Chiral XY chain with a biquadratic coupling in the potential 0.3(1 − cos x) + 0.8(1 − cos 2x)

An infinite classical chain has planar spins at angles xᵢ, and H = Σ [W(xᵢ₊₁ − xᵢ) + V(xᵢ)], with W(d) = 1 − cos(d − a) + 0.2(1 − cos 2d) and V(x) = 0.3(1 − cos x) + 0.8(1 − cos 2x). Bound the least energy per site, E₀, over all configurations and mean twists, for a = 50°, 70°, 80°, 105°, 145° and 155°.

Bounds are rounded outwards (lower ones down, upper ones up). Gaps come from the printed bounds.

Give the link from x to y the energy W(y − x) + (V(x) + V(y))/2 + u(y) − u(x). For any bounded u the last two terms telescope, so the cheapest link bounds E₀ from below. The symmetry (x, y) → (−y, −x) allows an odd u, so take u = Σ bₘ sin mx, with m = 1 to n. A linear program chooses the bₘ, and interval arithmetic on a refined grid, with a bound on the curvature between its points, proves each minimum. By periodicity only |y − x − a| ≤ π matters.

For a = 50°, the trial state, from a search of periodic ones, has every x = 0°. It gives E₀ ≤ 0.35722, while states with mean steps of 51.4° and 60° lie 137% and 137% higher (such comparisons use unrounded energies, and omit rivals with periods over 7 sites, which can lie closer or slightly lower). With u = 0 a cheapest link runs from about −9° to 9°, and changes sin x by 0.31, which a chain cannot do on average. Percentages are relative to the upper bound.

n | bₘ | lower bound | gap
0 | – | 0.232 | 35%
1 | 0.78 | 0.35717 | 0.014%

For a = 70°, the trial state has every x = 0°. It gives E₀ ≤ 0.65798, while states with mean steps of 60° and 51.4° lie 35% and 40% higher. With u = 0 a cheapest link runs from about −13° to 13°, and changes sin x by 0.45.

n | bₘ | lower bound | gap
0 | – | 0.446 | 32%
1 | 0.61 | 0.6314 | 4.0%
2 | 0.749, 0.091 | 0.65796 | 0.0030%

For a = 80°, the trial state has every x = 0°. It gives E₀ ≤ 0.82636, while states with mean steps of 60° and 72° lie 12% and 15% higher. With u = 0 a cheapest link runs from about −15° to 15°, and changes sin x by 0.52.

n | bₘ | lower bound | gap
0 | – | 0.574 | 31%
1 | 0.535 | 0.7729 | 6.5%
2 | 0.5704, 0.1376 | 0.82109 | 0.64%
3 | 0.48, 0.12, 0.08 | 0.82618 | 0.022%

For a = 105°, the trial state takes x = 19.4°, 180°, 340.6° and repeats 360° further on, a mean step of 120°. It gives E₀ ≤ 0.89966, while states with mean steps of 102.9° and 144° lie 4.3% and 5.6% higher. With u = 0 a cheapest link runs from about 13° to 164°, and changes sin x by 0.051.

n | bₘ | lower bound | gap
0 | – | 0.798 | 11%
1 | 0.04 | 0.799 | 11%
2 | 0.25, −0.17 | 0.89938 | 0.031%

For a = 145°, the trial state takes x = 0°, 180° and repeats 360° further on, a mean step of 180°. It gives E₀ ≤ 0.48085, while states with mean steps of 154.3° and 144° lie 31% and 44% higher. With u = 0 a cheapest link runs from about 6° to 173°. A step is skipped if the linear program's unrounded optimum gains under 0.1% on the step before.

n | bₘ | lower bound | gap
0 | – | 0.4132 | 14%
1 | – | gains under 0.1% | –
2 | 0, −0.3 | 0.48070 | 0.031%

For a = 155°, the trial state takes x = 0°, 180° and repeats 360° further on, a mean step of 180°. It gives E₀ ≤ 0.39370, while states with mean steps of 154.3° and 144° lie 49% and 69% higher. With u = 0 a cheapest link runs from about 4° to 175°.

n | bₘ | lower bound | gap
0 | – | 0.3581 | 9.0%
1 | – | gains under 0.1% | –
2 | 0, −0.2 | 0.39358 | 0.030%

The lower bounds took 3 s.